Local energies for hard-core bosons on a graph of six sites and seven bonds

The bonds ⟨ij⟩ are 1–2, 1–3, 2–3, 3–4, 4–5, 4–6, 5–6. N bosons, at most one to a site, have H = Σ [V nᵢnⱼ − t(bᵢ†bⱼ + bⱼ†bᵢ)]. Enclose the lowest eigenvalue E₀ for
  (a) N = 3; t = 1; V = −1
  (b) N = 3; t = 1; V = 2
  (c) N = 3; t = 1; V = −1 on 1–2, 5–6 and 2 elsewhere

Bounds are rounded outwards (lower ones down, upper ones up). Percentages come from the rounded numbers as printed.

(a) No off-diagonal element is positive, so by Perron–Frobenius some ground state is nonnegative and has every symmetry. Up to the site permutations (1 5 2 6)(3 4) and (1 2), the amplitudes (with their weights) are ψ₁ on 111000 (2), ψ₂ on 110100 (2), ψ₃ on 110010 (4), ψ₄ on 101100 (4), ψ₅ on 101010 (8). The weight w counts the configurations that share an amplitude. H is symmetric for the squared norm Σ wψ², and ⟨H⟩ = Σ wψ(Hψ)/Σ wψ². On the amplitudes, H acts as
  (Hψ)₁ = −3ψ₁ − ψ₂
  (Hψ)₂ = −ψ₁ − ψ₂ − 2ψ₃ − 2ψ₄
  (Hψ)₃ = −ψ₂ − 2ψ₃ − 2ψ₅
  (Hψ)₄ = −ψ₂ − 3ψ₄ − 2ψ₅
  (Hψ)₅ = −ψ₃ − ψ₄ − 4ψ₅
The row sums are −4, −6, −5, −6, −6, so E₀ ≥ −6 (Gershgorin).

For any positive ψ, the lowest level is a weighted average of the entry-by-entry ratios Hψ/ψ, as the overlap of ψ with that nonnegative ground state shows. So the least ratio is a lower bound (Barta), while ⟨H⟩ is an upper bound. ψ = (2, 5, 5, 6, 6) gives Hψ = (−11, −29, −27, −35, −35), with ratios of about −5.5, −5.8, −5.4, −5.83, −5.83. The least gives E₀ ≥ −35/6 ≥ −5.8334, and ⟨H⟩ = (−44 − 290 − 540 − 840 − 1680)/(8 + 50 + 100 + 144 + 288) = −1697/295 ≤ −5.7525.

ψ = (6, 15, 14, 19, 19) gives Hψ = (−33, −87, −81, −110, −109), with ratios of about −5.5, −5.8, −5.79, −5.79, −5.74. The least gives E₀ ≥ −29/5 = −5.8, and ⟨H⟩ = (−396 − 2610 − 4536 − 8360 − 16568)/(72 + 450 + 784 + 1444 + 2888) ≤ −5.7591.

ψ = (21, 57, 53, 72, 71) gives Hψ = (−120, −328, −305, −415, −409), with ratios of about −5.71, −5.75, −5.75, −5.76, −5.76. The least gives E₀ ≥ −415/72 ≥ −5.7639, and ⟨H⟩ = (−5040 − 37392 − 64660 − 119520 − 232312)/(882 + 6498 + 11236 + 20736 + 40328) ≤ −5.7595.

Hence −5.7639 ≤ E₀ ≤ −5.7595, a gap of 0.16% of the trial energy's depth below the best unsymmetrized configuration (at −3). Numerically (uncertified) E₀ ≈ −5.75960, so the lower bound has 98% of the slack.

(b) Now
  (Hψ)₁ = 6ψ₁ − ψ₂
  (Hψ)₂ = −ψ₁ + 2ψ₂ − 2ψ₃ − 2ψ₄
  (Hψ)₃ = −ψ₂ + ψ₃ − 2ψ₅
  (Hψ)₄ = −ψ₂ + 3ψ₄ − 2ψ₅
  (Hψ)₅ = −ψ₃ − ψ₄ − ψ₅
The row sums are 5, −3, −2, 0, −3, so E₀ ≥ −3.

ψ = (1, 4, 5, 3, 6) gives Hψ = (2, −9, −11, −7, −14), with ratios of about 2, −2.25, −2.2, −2.33, −2.33. The least gives E₀ ≥ −7/3 ≥ −2.3334, and ⟨H⟩ = (4 − 72 − 220 − 84 − 672)/(2 + 32 + 100 + 36 + 288) = −522/229 ≤ −2.2794.

ψ = (2, 13, 16, 10, 20) gives Hψ = (−1, −28, −37, −23, −46), with ratios of about −0.5, −2.15, −2.31, −2.3, −2.3. The least gives E₀ ≥ −37/16 = −2.3125, and ⟨H⟩ = (−4 − 728 − 2368 − 920 − 7360)/(8 + 338 + 1024 + 400 + 3200) = −1138/497 ≤ −2.2897.

ψ = (5, 40, 51, 32, 64) gives Hψ = (−10, −91, −117, −72, −147), with ratios of about −2, −2.275, −2.29, −2.25, −2.30. The least gives E₀ ≥ −147/64 ≥ −2.2969, and ⟨H⟩ = (−100 − 7280 − 23868 − 9216 − 75264)/(50 + 3200 + 10404 + 4096 + 32768) ≤ −2.2908.

Hence −2.2969 ≤ E₀ ≤ −2.2908, a gap of 0.14% of the trial energy's depth below the best unsymmetrized configuration (at 2). Numerically E₀ ≈ −2.29088, so the lower bound has 99% of the slack.

(c) Now
  (Hψ)₁ = 3ψ₁ − ψ₂
  (Hψ)₂ = −ψ₁ − ψ₂ − 2ψ₃ − 2ψ₄
  (Hψ)₃ = −ψ₂ − 2ψ₃ − 2ψ₅
  (Hψ)₄ = −ψ₂ + 3ψ₄ − 2ψ₅
  (Hψ)₅ = −ψ₃ − ψ₄ − ψ₅
The row sums are 2, −6, −5, 0, −3, so E₀ ≥ −6.

ψ = (1, 6, 6, 2, 3) gives Hψ = (−3, −23, −24, −6, −11), with ratios of about −3, −3.83, −4, −3, −3.67. The least gives E₀ ≥ −4, and ⟨H⟩ = (−6 − 276 − 576 − 48 − 264)/(2 + 72 + 144 + 16 + 72) = −65/17 ≤ −3.8235.

ψ = (3, 17, 18, 5, 8) gives Hψ = (−8, −66, −69, −18, −31), with ratios of about −2.67, −3.88, −3.83, −3.6, −3.875. The least gives E₀ ≥ −66/17 ≥ −3.8824, and ⟨H⟩ = (−48 − 2244 − 4968 − 360 − 1984)/(18 + 578 + 1296 + 100 + 512) = −2401/626 ≤ −3.8354.

ψ = (13, 84, 89, 24, 40) gives Hψ = (−45, −323, −342, −92, −153), with ratios of about −3.46, −3.85, −3.84, −3.83, −3.825. The least gives E₀ ≥ −323/84 ≥ −3.8453, and ⟨H⟩ = (−1170 − 54264 − 121752 − 8832 − 48960)/(338 + 14112 + 31684 + 2304 + 12800) ≤ −3.8371.

Hence −3.8453 ≤ E₀ ≤ −3.8371, a gap of 0.29% of the trial energy's depth below the best unsymmetrized configuration (at −1). Numerically E₀ ≈ −3.83725, so the lower bound has 98% of the slack.